Blume–Capel model on the hcp lattice, with J₁, J₁′, J₂, J₄, h and D

The infinite hcp lattice consists of the integer points (x, y, z) with x − y ≡ 0 mod 3 for even z and x − y ≡ 1 mod 3 for odd z, with metric R² = x² + xy + y² + 2z². Each site has a spin S = 0 or ±1, and H = Σ J SᵢSⱼ + Σ D Sᵢ² − Σ h Sᵢ, counting each pair once, with couplings labelled by symmetry class.

class | R² | example | pairs per site
1 | 3 | (0,0,0) to (1,1,0), Δz = 0 | 3
1′ | 3 | (0,0,0) to (1,0,1), Δz = ±1 | 3
2 | 6 | (0,0,0) to (0,2,1) | 3
4 | 9 | (0,0,0) to (2,1,1), Δz = ±1 | 6

Bound the ground-state energy per site, E₀, for (J₁, J₁′, J₂, J₄, h, D) = (4, 3, −1, 1, 20, 8), (6, 1, 3, −4, 37, 20), (3, −2, 3, 1, 37, 6) and (5, −4, 2, 3, 42, 23).

With spatial averages M = ⟨S⟩, Q = ⟨S²⟩ and C = ⟨SᵢSⱼ⟩, the energy per site is E = 3J₁C₁ + 3J₁′C₁′ + 3J₂C₂ + 6J₄C₄ − hM + DQ. An inequality that holds in every state of a small cluster can be averaged over all the cluster's symmetry images. That makes it a linear constraint on these moments in any configuration, periodic or not. Below, a, b, c, … are the values on a cluster's sites, in order, and brackets give the classes of their pairs. Each step adds a constraint that the last optimum violates, and minimizes E again. The steps were picked from a wider search, with the final certificate known.

For (4, 3, −1, 1, 20, 8), E = −20M + 8Q + 12C₁ + 9C₁′ − 3C₂ + 6C₄. Term by term, E ≥ −50 at the moments (M, Q, C₁, C₁′, C₂, C₄) = (1, 0, −1, −1, 1, −1).
On the site a (0,0,0), the integer N = a has ⟨N⟩ = M and ⟨N²⟩ = Q, so N(N−1) ≥ 0 gives L₁ = −M + Q ≥ 0. It was −1 at the last optimum; now linear programming gives E ≥ −42 at (1, 1, −1, −1, 1, −1).
On (0,0,0), (1,1,0) [in class 1], (a+b)(a+b−1) ≥ 0 gives L₂ = −M + Q + C₁ ≥ 0. It was −1; now E ≥ −30 at (1, 1, 0, −1, 1, −1).
On (0,0,0), (1,0,1) [in class 1′], (a+b)(a+b−1) ≥ 0 gives L₃ = −M + Q + C₁′ ≥ 0. It was −1; now E ≥ −22 at (0, 1, −1, −1, 1, −1).
On the tetrahedron a (0,0,0), b (1,1,0), c (−1,2,0), d (0,−1,1) [ab, ac, bc in class 1; ad in 1′; bd, cd in 4], N = a+b+c+d has ⟨N⟩ = 4M and ⟨N²⟩ = 4Q + 6C₁ + 2C₁′ + 4C₄, so (N−1)(N−2) ≥ 0 gives L₄ = 1 − 6M + 2Q + 3C₁ + C₁′ + 2C₄ ≥ 0. It was −3; now E ≥ −13 at (0, 1, −1, −1, 1, 1/2).
On (0,0,0), (2,1,1), (0,2,1) [bc in 1; ac in 2; ab in 4], a² + c² − ab − 2ac + bc ≥ 0 in all 3³ states, so L₅ = 2Q + C₁ − 2C₂ − C₄ ≥ 0. It was −3/2; now E ≥ −12 at (−1/2, 1, −1, −1, 1, −1).
On the rhombus a (0,0,0), b (1,1,0), c (0,−1,1), d (1,0,1) [ab, cd in 1; ac, ad, bd in 1′; bc in 4], N = a+b+c+d has ⟨N⟩ = 4M and ⟨N²⟩ = 4Q + 4C₁ + 6C₁′ + 2C₄, so N(N−1) ≥ 0 gives L₆ = −2M + 2Q + 2C₁ + 3C₁′ + C₄ ≥ 0. It was −3; now E ≥ −147/20 at (11/20, 1, 3/20, −9/20, 1, 3/20).
On the rhombus a (0,0,0), b (1,1,0), c (0,−1,1), d (1,0,1), add these lines, whose means follow the arrows:
  −(a + b + c + d) → −4M
  ab + cd → 2C₁
  ac + ad + bd → 3C₁′
  bc → C₄
Over 3⁴ states the least sum is −2, so L₇ = 2 − 4M + 2C₁ + 3C₁′ + C₄ ≥ 0. It was −11/10; now E ≥ −25/4 at (0, 1, −7/12, −1/12, 1, −7/12).
On (0,0,0), (1,1,0), (0,2,1) [ab in 1; bc in 1′; ac in 2], a² + c² + ab − 2ac − bc ≥ 0 in all 3³ states, so L₈ = 2Q + C₁ − C₁′ − 2C₂ ≥ 0. It was −1/2; now E ≥ −47/8 at (3/8, 5/8, 1/4, −1/4, 7/8, −1/4).
On (0,0,0), (0,2,1) [in class 2], (a−b)(a−b−1) ≥ 0 gives L₉ = Q − C₂ ≥ 0. It was −1/4; now E ≥ −23/4 at (1/4, 3/4, −1/6, −1/6, 3/4, −1/6).
The certificate is E + 23/4 = (7/4)L₄ + (1/4)L₅ + (3/4)L₆ + 2L₇ + L₈ + (1/2)L₉, in which no term is negative. From above, a search of periodic cells suggests S = −1 at (0,0,0), (0,2,1); S = 0 at (1,1,0), (1,3,1); otherwise S = +1, with periods (0,0,2), (2,2,0), (−2,4,0) (8-site cell). Per cell SᵢSⱼ sums to −4 over 24, −4 over 24, 18 over 24 and −8 over 48 pairs, which matches the optimum, so E₀ = −23/4.
Relative to the ordering energy (a uniformly random configuration’s energy minus this one’s), 16/3 + 23/4 = 133/12, the gap went 399%, 327%, 219%, 147%, 65%, 56%, 14%, 4.5%, 1.1%, 0, and dropping one constraint reopens it to 43% (L₄), 1.5% (L₅), 20% (L₆), 14% (L₇), 4.5% (L₈) or 1.1% (L₉). For general couplings the multipliers are (3J₂ + h + D − 2J₁ − 2J₁′ − 4J₄)/4 on L₄, (3J₂ − 24J₄ + h + D)/4 on L₅, (2J₁ + 2J₁′ + 3J₂ + 4J₄ − h + D)/4 on L₆, (J₁ + J₁′ − 3J₂ + 2J₄ − D)/2 on L₇, (5J₁ − J₁′ − 3J₂ + 10J₄ − h − D)/2 on L₈ and (2J₁′ + 4J₄ + h + D − 10J₁ − 3J₂)/2 on L₉. Varying D alone, the proof holds for 7 ≤ D ≤ 10.

For (6, 1, 3, −4, 37, 20), E = −37M + 20Q + 18C₁ + 3C₁′ + 9C₂ − 24C₄. With L₁ to L₉, E ≥ −47 at (1, 1, 0, 1, −1, 1).
On the sites of L₉, −a − b + ab ≥ −1 in all 3² states, so L₁₀ = 1 − 2M + C₂ ≥ 0. It was −2; now E ≥ −100/3 at (0, 1/3, −1/3, −1/3, −1, 1).
On (0,0,0), (−1,2,0), (2,1,1) [ab in 1; ac, bc in 4], (a+b−c)(a+b−c−1) ≥ 0 gives L₁₁ = −M + 3Q + 2C₁ − 4C₄ ≥ 0. It was −11/3; now E ≥ −265/16 at (51/56, 1, 37/112, 11/112, 23/28, 11/16).
On the tetrahedron a (0,0,0), b (1,1,0), c (−1,2,0), d (0,−1,1), add:
  2d − a − 2(b + c) → −3M
  b² + c² + d² → 3Q
  2bc + ab + ac → 4C₁
  −ad → −C₁′
  −2(bd + cd) → −4C₄
Over 3⁴ states the least sum is −1, so L₁₂ = 1 − 3M + 3Q + 4C₁ − C₁′ − 4C₄ ≥ 0. It was −29/112; now E ≥ −1745/107 at (99/107, 1, 47/107, 3/107, 91/107, 79/107).
On the regular octahedron a (0,0,0), b (1,1,0), c (−1,2,0), d (1,0,1), e (−1,1,1), f (0,2,1) [ab, ac, bc, de, df, ef in 1; ad, ae, bd, bf, ce, cf in 1′; af, be, cd in 2], N = a+b+c+d+e+f has ⟨N⟩ = 6M and ⟨N²⟩ = 6Q + 12C₁ + 12C₁′ + 6C₂, so (N−3)(N−4) ≥ 0 gives L₁₃ = 2 − 7M + Q + 2C₁ + 2C₁′ + C₂ ≥ 0. It was −181/107; now E ≥ −467/36 at (35/36, 1, 19/24, 23/36, 17/18, 65/72).
On the sites of L₁₃, N = a+b+c+d+e+f has ⟨N⟩ = 6M and ⟨N²⟩ = 6Q + 12C₁ + 12C₁′ + 6C₂, so (N−4)(N−5) ≥ 0 gives L₁₄ = 10 − 27M + 3Q + 6C₁ + 6C₁′ + 3C₂ ≥ 0. It was −11/6; now E ≥ −38/3 at (2/3, 2/3, 7/18, 4/9, 1/3, 19/36).
The certificate is E + 38/3 = 7L₁₀ + 5L₁₁ + L₁₂ + (3/2)L₁₃ + (1/6)L₁₄. Take S = 0 where 4x − y ≡ 0, 1, 7, 12 mod 18; otherwise S = +1 (12-site cell). Per cell SᵢSⱼ sums to 14 over 36, 16 over 36, 12 over 36 and 38 over 72 pairs, which matches the optimum, so E₀ = −38/3.
Relative to the ordering energy, 40/3 + 38/3 = 26, the gap went 132%, 79%, 15%, 14%, 1.2%, 0, and dropping one constraint reopens it to 40% (L₁₀), 29% (L₁₁), 7.1% (L₁₂), 4.2% (L₁₃) or 1.2% (L₁₄). The simpler choice of S = +1 where x + y + z ≡ 0 mod 2; otherwise S = 0 (4-site cell) has moments (1/2, 1/2, 1/6, 1/3, 0, 1/3), so the certificate's nonzero term is L₁₄ = 1, and it lies (1/6)·1 = 1/6 above the lower bound.

For (3, −2, 3, 1, 37, 6), E = −37M + 6Q + 9C₁ − 6C₁′ + 9C₂ + 6C₄. With L₁ to L₁₄, E ≥ −22 at (1, 1, 1, 1, 1, −1/2).
On (0,0,0), (2,1,1) [in class 4], −a − b + ab ≥ −1 in all 3² states, so L₁₅ = 1 − 2M + C₄ ≥ 0. It was −3/2; now E ≥ −538/25 at (13/25, 1, −8/25, 1, 1/25, 1/25).
On the regular tetrahedron a (2,−1,0), b (0,0,0), c (1,1,0), d (1,0,1) [ab, ac, bc in 1; ad, bd, cd in 1′], N = a+b+c−d has ⟨N⟩ = 2M and ⟨N²⟩ = 4Q + 6C₁ − 6C₁′, so (N−1)(N−2) ≥ 0 gives L₁₆ = 1 − 3M + 2Q + 3C₁ − 3C₁′ ≥ 0. It was −63/25; now E ≥ −33/2 at (0, 0, 1/6, 1/2, −1, −1).
On the rectangle a (2,−1,0), b (0,0,0), c (2,1,1), d (0,2,1) [ab, cd in 1; ac, bd in 2; ad, bc in 4], N = a+b+c+d has ⟨N⟩ = 4M and ⟨N²⟩ = 4Q + 4C₁ + 4C₂ + 4C₄, so (N−2)(N−3) ≥ 0 gives L₁₇ = 3 − 10M + 2Q + 2C₁ + 2C₂ + 2C₄ ≥ 0. It was −2/3, but (0, 1, −1/2, 1/2, −1, −1) still reaches −33/2.
On the octahedron a (2,−1,0), b (0,0,0), c (1,1,0), d (1,0,1), e (2,1,1), f (0,2,1), add:
  −5(a + b + e + f) → −20M
  a² + b² + e² + f² → 4Q
  2(ab + ef) + ac + bc + de + df → 8C₁
  −(ad + bd + ce + cf) − 2cd → −6C₁′
  2(ae + bf) → 4C₂
  2(af + be) → 4C₄
Over 3⁶ states the least sum is −8, so L₁₈ = 4 − 10M + 2Q + 4C₁ − 3C₁′ + 2C₂ + 2C₄ ≥ 0. It was −3/2; now E ≥ −15 at (7/10, 9/10, 3/10, 8/15, 2/5, 2/5).
The certificate is E + 15 = 5L₁₀ + 2L₁₅ + L₁₆ + L₁₇ + L₁₈. Take S = −1 where 2x − 4y + 7z ≡ 0 mod 14; S = 0 for 1, 9, 11; otherwise S = +1 (14-site cell). Per cell SᵢSⱼ sums to 15 over 42, 24 over 42, 12 over 42 and 24 over 84 pairs, and the moments are (9/14, 11/14, 5/14, 4/7, 2/7, 2/7), so E₀ = −15.
Relative to the ordering energy, 4 + 15 = 19, the gap went 37%, 34%, 7.9%, 7.9%, 0, and dropping one constraint reopens it to 26% (L₁₀), 5.3% (L₁₅), 1.5% (L₁₆), 1.6% (L₁₇) or 7.9% (L₁₈). The simpler choice of S = 0 where x − y ≡ 0, 1 mod 9; otherwise S = +1 (6-site cell) has moments (2/3, 2/3, 4/9, 5/9, 1/3, 4/9), so the certificate's nonzero terms are L₁₅ = 1/9, L₁₇ = 1/9 and L₁₈ = 1/3, and it lies 2·(1/9) + 1/9 + 1/3 = 2/3 above the lower bound.

For (5, −4, 2, 3, 42, 23), E = −42M + 23Q + 15C₁ − 12C₁′ + 6C₂ + 18C₄. With L₁ to L₁₈, E ≥ −25 at (0, 0, 1/6, 1/2, −7/12, −1).
On the sites of L₁₁, (a+b+c−1)(a+b+c−2) ≥ 0 gives L₁₉ = 2 − 9M + 3Q + 2C₁ + 4C₄ ≥ 0. It was −5/3; now E ≥ −164/7 at (−2/21, 0, 4/7, 1, −1, −1).
On (0,0,0), (1,1,0), (1,0,1) [ab in 1; ac, bc in 1′], (a+b−c)(a+b−c−1) ≥ 0 gives L₂₀ = −M + 3Q + 2C₁ − 4C₁′ ≥ 0. It was −58/21; now E ≥ −795/52 at (−5/26, 0, 7/52, 3/26, −1, −1).
On the sites of L₁₇, N = a+b+c+d has ⟨N⟩ = 4M and ⟨N²⟩ = 4Q + 4C₁ + 4C₂ + 4C₄, so (N−1)(N−2) ≥ 0 gives L₂₁ = 1 − 6M + 2Q + 2C₁ + 2C₂ + 2C₄ ≥ 0. It was −41/26; now E ≥ −12 at (0, 0, 1, 1/2, −1/2, −1).
On a (2,−1,0), b (0,0,0), c (1,1,0), d (2,1,1), e (0,2,1) [ab, ac, bc, de in 1; cd, ce in 1′; ad, be in 2; ae, bd in 4], N = a+b−c+d+e has ⟨N⟩ = 3M and ⟨N²⟩ = 5Q − 4C₁′ + 4C₂ + 4C₄, so (N−1)(N−2) ≥ 0 gives L₂₂ = 2 − 9M + 5Q − 4C₁′ + 4C₂ + 4C₄ ≥ 0. It was −6; now E ≥ −329/34 at (−23/136, 41/136, −29/136, 11/68, −13/136, −1).
On the tetrahedron a (0,0,0), b (0,3,0), c (1,0,1), d (−1,1,1) [cd in 1; ac, ad in 1′; bc, bd in 4; ab in a further class 4′, with R² = 9], N = b+c+d−a has ⟨N⟩ = 2M and ⟨N²⟩ = 4Q + 2C₁ − 4C₁′ + 4C₄ − 2C₄′, so N(N−1) ≥ 0 gives −M + 2Q + C₁ − 2C₁′ + 2C₄ − C₄′ ≥ 0. On the tetrahedron a (2,−1,0), b (0,0,0), c (3,0,0), d (0,2,1) [ab, ac in 1; bd in 2; ad, cd in 4; bc in 4′], N = a+b+c+d has ⟨N⟩ = 4M and ⟨N²⟩ = 4Q + 4C₁ + 2C₂ + 4C₄ + 2C₄′, so (N−1)(N−2) ≥ 0 gives 1 − 6M + 2Q + 2C₁ + C₂ + 2C₄ + C₄′ ≥ 0. Adding these two cancels C₄′ and leaves L₂₃ = 1 − 7M + 4Q + 3C₁ − 2C₁′ + C₂ + 4C₄ ≥ 0. It was −227/136; now E ≥ −51/7 at (3/7, 3/7, 1/7, 2/7, 1/7, 1/14).
The certificate is E + 51/7 = L₁ + (12/7)L₁₉ + (25/14)L₂₀ + (10/7)L₂₁ + (5/14)L₂₂ + (12/7)L₂₃. Take S = +1 where 2x − 4y + 7z ≡ 0, 1, 2, 3, 6, 11 mod 14; otherwise S = 0 (14-site cell). Per cell SᵢSⱼ sums to 6 over 42, 12 over 42, 6 over 42 and 6 over 84 pairs, which matches the optimum, so E₀ = −51/7.
Relative to the ordering energy, 46/3 + 51/7 = 475/21, the gap went 78%, 71%, 35%, 21%, 11%, 0, and dropping one constraint reopens it to 0.72% (L₁), 2.2% (L₁₉), 0.83% (L₂₀), 1.1% (L₂₁), 3.2% (L₂₂) or 11% (L₂₃). As C₄ = 1/14 − (1/4)L₁ − (5/28)L₁₉ − (9/28)L₂₀ − (5/14)L₂₁ + (1/28)L₂₂ + (4/7)L₂₃, any configuration within ε of E₀ has 1/14 − (1/4)ε ≤ C₄ ≤ 1/14 + (1/3)ε.

The searches whose results were kept took 1 s.